A ring of 18 squares around 2/5 of a flux quantum

· · · A · ·
B C D E F G
H ○ ○ ○ ○ I
J K L ○ M N
· O P Q R ·

A flux f = 2/5 threads the hole ○, and the lettered unit squares are field-free, with Neumann walls. Bound the lowest eigenvalue λ₁ of the continuum magnetic Laplacian.

Bounds, including those on the difference between two levels, are rounded outwards (lower ones down, upper ones up). Gaps and that difference come from the printed bounds.

For an upper bound, let ψ have constant modulus, and let its phase change only across the strips from the hole to the outside: C, D, F, H, I and Q of length 1; AE, KO, LP, MN and MR of length 2; JKL of length 3. They cross at right angles in K, L and M, and add like resistors, to Σ1/length = 53/6, so λ₁ ≤ (4π/5)²/(18×53/6) ≤ 0.0398.

From below, split ψ into its means on the squares and a remainder, which costs at least π². That gives 1/λ₁ ≤ 1/a + 1/π², where a is the lowest level of the squares' graph Laplacian, with the phase 4π/5 on PQ. Less 0.0231, that matrix has these Gaussian pivots:

square | neighbours | diagonal | pivot
A | E | 0.9769 | 0.977
B | C H | 1.9769 | 1.977
C | B D | 1.9769 | 1.471
D | C E | 1.9769 | 1.297
E | A D F | 2.9769 | 1.182
F | E G | 1.9769 | 1.131
G | F I | 1.9769 | 1.093
H | B J | 1.9769 | 1.066
I | G N | 1.9769 | 1.031
J | H K | 1.9769 | 1.011
K | J L O | 2.9769 | 1.988
L | K P | 1.9769 | 1.474
M | N R | 1.9769 | 1.977
N | I M | 1.9769 | 0.456
O | K P | 1.9769 | 1.275
P | L O Q | 2.9769 | 0.852
Q | P R | 1.9769 | 0.804
R | M Q | 1.9769 | 0.00076

All 18 are positive, so a > 0.0231 and λ₁ ≥ 0.0230. On Crouzeix–Raviart triangles of diameter h:

h | edges | Liu's bound | linear Ritz | gap/Ritz | time
1 | 125 | 0.0261 | 0.0330 | 21% | 10 ms
1/2 | 466 | 0.0277 | 0.0306 | 9.5% | 20 ms
1/4 | 1796 | 0.0285 | 0.0296 | 3.7% | 40 ms
1/8 | 7048 | 0.02881 | 0.02925 | 1.5% | 0.2 s

Given Liu's bound on a higher level, Lehmann–Goerisch with quartic elements encloses two.

f | graph bound | given | λ₁ | λ₂ | strips' bound
1/12 | 0.00100 | λ₃ ≥ 0.218 | 0.001274 to 0.001275 | 0.1466 to 0.1467 | π²/5724 ≤ 0.00173
1/6 | 0.00404 | λ₃ ≥ 0.246 | 0.005091 to 0.005092 | 0.1241 to 0.1242 | π²/1431 ≤ 0.00690
1/4 | 0.00909 | λ₃ ≥ 0.278 | 0.01143 to 0.01144 | 0.1017 to 0.1018 | π²/636 ≤ 0.0156
1/3 | 0.0160 | λ₃ ≥ 0.311 | 0.02026 to 0.02027 | 0.08108 to 0.08109 | 4π²/1431 ≤ 0.0276
2/5 | 0.0230 | λ₃ ≥ 0.337 | 0.02902 to 0.02903 | 0.06618 to 0.06619 | 16π²/3975 ≤ 0.0398
5/12 | 0.0249 | λ₃ ≥ 0.343 | 0.03141 to 0.03142 | 0.06272 to 0.06273 | 25π²/5724 ≤ 0.0432
1/2 | 0.0337 | λ₃ ≥ 0.36 | 0.04174 to 0.04175 | 0.04998 to 0.04999 | π²/159 ≤ 0.0621

At f = 1/2 they avoid crossing by 0.00823 to 0.00825, and the lower quartic state has these probabilities, in percent and uncertified:

   ·    ·    · <0.1    ·    ·
 4.8  2.8  0.9  0.1  0.3  1.3
 6.8    ○    ○    ○    ○  2.8
 9.0 10.2 10.8    ○  6.4  4.9
   · 10.8 10.6  9.5  8.0    ·